Two qubits with antisymmetric exchange, and one mode with transverse coupling

With Pauli matrices X, Y, Z and an untruncated oscillator a, in units of a's quantum,
H = 0.25Z₁ + 0.5Z₂ + 0.5(X₁Z₂ − Z₁X₂) + a†a + 0.8X₂(a + a†).
Bound the ground energy E from below, by sums of squares and by constraints on the ground state's moments.

Bounds are rounded outwards (lower ones down, upper ones up). Gaps and percentages come from the printed numbers, unless stated otherwise.

H is real. A Ritz state with up to 10 quanta gives E ≤ −1.62485231, which is S ≈ 0.359 below the uncoupled level at −1.266. Dropping the square A†A with A = 0.8X₂ + a leaves −0.64 + 0.25Z₁ + 0.5Z₂ + 0.5(X₁Z₂ − Z₁X₂), so E ≥ −1.9062, a gap of 0.78 S.

Any other squares A†A may be dropped too, if what remains acts on the qubits alone. Letting A combine a, a† and qubit operators of the same symmetry gives −1.6570, closing 89% of that gap. Further terms in A, the best pair first, with the runners-up in brackets:
X₁Z₂a and X₁Z₂a†: −1.6370, 96% closed (in their place, the pair with Z₁X₂a would reach about −1.6390 and that with Y₁Y₂a −1.6397).
X₂a and X₂a†: −1.6280, 99% closed (in their place, the pair with iX₁Y₂a would reach about −1.6280 and that with Z₁a −1.6282).

Pruned and rounded, such a certificate is H = R + Σ Qᵢⱼvᵢ†vⱼ, with Q positive semidefinite and given by its lower triangle:
v = (X₂, iY₂, iX₁Y₂, Y₁Y₂, Z₁Z₂, a, a†),
Q = [0.744; −0.221, 0.107; −0.267, 0.127, 0.155; −0.078, 0.068, 0.082, 0.06; 0.08, −0.07, −0.085, −0.061, 0.064; 0.663, −0.083, −0.1, 0.062, −0.064, 0.929; 0.137, −0.083, −0.1, −0.062, 0.064, 0, 0.071].
Expanding reproduces H's terms with oscillators, here up to adjoints:
X₂a: 0.663 + 0.137 = 0.8
a†a: 0.929 + 0.071 = 1
iY₂a: 0.083 − 0.083 = 0
iX₁Y₂a: 0.1 − 0.1 = 0
Y₁Y₂a: 0.062 − 0.062 = 0
Z₁Z₂a: −0.064 + 0.064 = 0
What remains is R = −1.201 − 0.254X₁ + 0.086Z₁ + 0.058Z₂ − 0.122X₁X₂ − 0.034X₁Z₂ − 0.36Z₁X₂, whose lowest eigenvalue gives E ≥ −1.671. This short version closes 84% of the first gap.

Allowing every A that is linear in the oscillator is the same as minimizing ⟨H⟩ over moments of degree 2 with all ⟨A†A⟩ ≥ 0, and gives −1.6267. An eigenstate also has ⟨[H, O]⟩ = 0, which that optimum violates. Of the most violated cases, these four gain most, with shares from unrounded bounds:
[H, iY₁X₂a†a] = 0.8i(Y₁a − Y₁a†) − X₁a†a + 0.5X₁X₂a†a − Y₁Y₂a†a has the mean −0.042. Imposed alone, it closes 32% of what is left.
[H, X₁X₂a] = −0.8X₁ − i(Y₁a − Y₂a) − X₁X₂a + iX₁Y₂a + 0.5iY₁X₂a has the mean 0.029. Imposed alone, it closes 26% of what is left.
[H, X₁a²] = −1.6X₁X₂a − 2X₁a² + 0.5iY₁a² − iY₁X₂a² has the mean −0.058. Imposed alone, it closes 23% of what is left.
[H, Z₁X₂a²] = −1.6Z₁a − 2Z₁X₂a² + iZ₁Y₂a² has the mean 0.043. Imposed alone, it closes 19% of what is left.
A ground state has ⟨O†[H, O]⟩ ≥ 0 as well, since O cannot lower its energy. One case limits the fourth moment:
O = a²: ⟨1.6X₂a†²a + 2a†²a²⟩ ≤ 0.

In the table O runs over the products whose commutator fits the degree, and ⟨Oᵢ†[H, Oⱼ]⟩ is a positive matrix.
constraints | moments | lower bound | gap/S | time
degree 2: squares | 51 | −1.6267 | 0.0051 | 10 ms
and [H, O] | 51 | −1.624870 | 4.9e-5 | 10 ms
and O†[H, O] | 51 | −1.62485243 | 3.3e-7 | 50 ms
degree 4: squares alone | 125 | −1.6267 | 0.0051 | 50 ms
and O†[H, O] for O = a² | 125 | −1.624902 | 1.4e-4 | 30 ms
and [H, O] | 125 | −1.6248535 | 3.3e-6 | 50 ms
and O†[H, O] | 125 | −1.62485233* | 5.6e-8 | 0.2 s
*Proved, but the solver was too inaccurate to tell whether these constraints give more.
Squares of degree 4 alone gain nothing, as their quartic terms cannot cancel. The solver's residuals are bounded with the ground state's ‖aᵏψ‖ ≤ 0.8ᵏ, which follows from taking those powers for O. Maximizing ⟨H⟩ under the last row's constraints gives E ≤ −1.6248523 with no trial state.

With ⟨H⟩ held below the Ritz bound, the sixth row encloses these moments of the equal mixture of ground states:
moment | first row's optimum (uncertified) | proved
⟨Z₁⟩ | −0.722 | [−0.7303, −0.7301]
⟨Z₂⟩ | −0.440 | [−0.4422, −0.4421]
⟨X₁Z₂⟩ | −0.547 | [−0.5445, −0.5443]
⟨Z₁X₂⟩ | 0.856 | [0.8589, 0.8591]
⟨X₂a⟩ | −0.562 | [−0.5562, −0.5561]
⟨a²⟩ | 0.450 | [0.4449, 0.4450]
⟨a†a⟩ | 0.375 | [0.3702, 0.3704]